The hyperfine ground state of a metal ion with 8 nuclei

A spin 3/2, S₁, has H = Σ A S₁·I (model values, MHz) with 1 × ⁵¹V (I = 7/2, A = 50), 1 × ¹⁴N (I = 1, A = 8) and 6 × ³¹P (I = 1/2, A = −12). Bound the lowest energy E₀.

Bounds are rounded outwards (lower ones down, upper ones up), term by term in the sums for δ. Errors come from the printed bounds.

E₀ is at least the sum of the minima of H's parts, and for spins a ≤ b a dot product lies between −a(b+1) and ab. Nucleus by nucleus, E₀ ≥ −50×(3/2)×(7/2 + 1) − 8×1×(3/2 + 1) − 6×12×(3/2)×(1/2) = −411.5.

Call the groups' total spins S₂ to S₄. A star of bonds has no sign problem, so by Perron–Frobenius the ground state has each at its largest size, K = 7/2 for S₂, 1 for S₃ and 6×1/2 = 3 for S₄. Lieb–Mattis gives its total spin, S = |7/2 + 1 − 3 − 3/2| = 0. The collinear state gives E₀ ≤ −(3/2)×(50×7/2 + 8×1 + 12×3) = −328.5, and group by group E₀ ≥ −50×(3/2)×(7/2 + 1) − 8×1×(3/2 + 1) − 12×(3/2)×3 = −411.5.

Slice the couplings into nested layers, each with one coupling to a sum of spins S(…):
  42 S₁·S₂ ≥ −42×(3/2)×(7/2 + 1) = −283.5
  8 S₁·S(2,3) ≥ −8×(3/2)×(9/2 + 1) = −66
  −12 S₁·S₄ ≥ −12×(3/2)×3 = −54
So E₀ ≥ −403.5.

The negative couplings give at least −54, and the positive ones can be treated better. Split S₁ into 3 spins 1/2, and minimize each alone. For spin 1/2 and A > 0 the ground state has every group up and the central spin down, mixed with single flip-flops. Its energy is −ΣAK/2 − δ, where the secular equation reads δ = Σ A²K/(2ΣAK + 2δ − A). Here 2ΣAK = 366 and A²K = 50²×7/2 = 8750, 8²×1 = 64. The right side falls with δ, so upper and lower bounds alternate, starting from half the largest A:
  δ ≤ 25 gives δ ≥ 8750/366 + 64/408 ≥ 23.9 + 0.15 = 24.05
  δ ≥ 24.05 gives δ ≤ 8750/364.1 + 64/406.1 ≤ 24.04 + 0.16 = 24.2
So E₀ ≥ −54 − 3×(366/4 + 24.2) = −401.1.

From above, couple spins of sizes a and b to c (a ⊗ b → c), step by step. In a coupled state Sᵢ acts as gᵢS(X) (projection theorem), with g = 1 at first. Joining X to Y adds the energy G times the product S(X)·S(Y), where G = Σ A gᵢgⱼ over the bonds between them:
  S₁ with S₂, 3/2 ⊗ 7/2 → 2: product (6 − 3.75 − 15.75)/2 = −6.75, G = 50, energy −337.5; g scales by (3.75 − 6.75)/6 = −1/2 and 3/2.
  S(1,2) with S₄, 2 ⊗ 3 → 1: product (2 − 6 − 12)/2 = −8, G = −12×(−1/2) = 6, energy −48; g scales by (6 − 8)/2 = −1 and 2.
  S(1,2,4) with S₃, 1 ⊗ 1 → 0: product (0 − 2 − 2)/2 = −2, G = 8×(1/2) = 4, energy −8.
So E₀ ≤ −337.5 − 48 − 8 = −393.5, with S = 0.

Diagonalizing 76 states certifies −397.61 ≤ E₀ ≤ −397.60 MHz. Measured from the upper end, and relative to the 69.1 that it gains below the collinear state, the errors are 20% for nuclei, 20% for groups, 8.5% for layers, 5.1% for δ and 5.9% for the coupled state.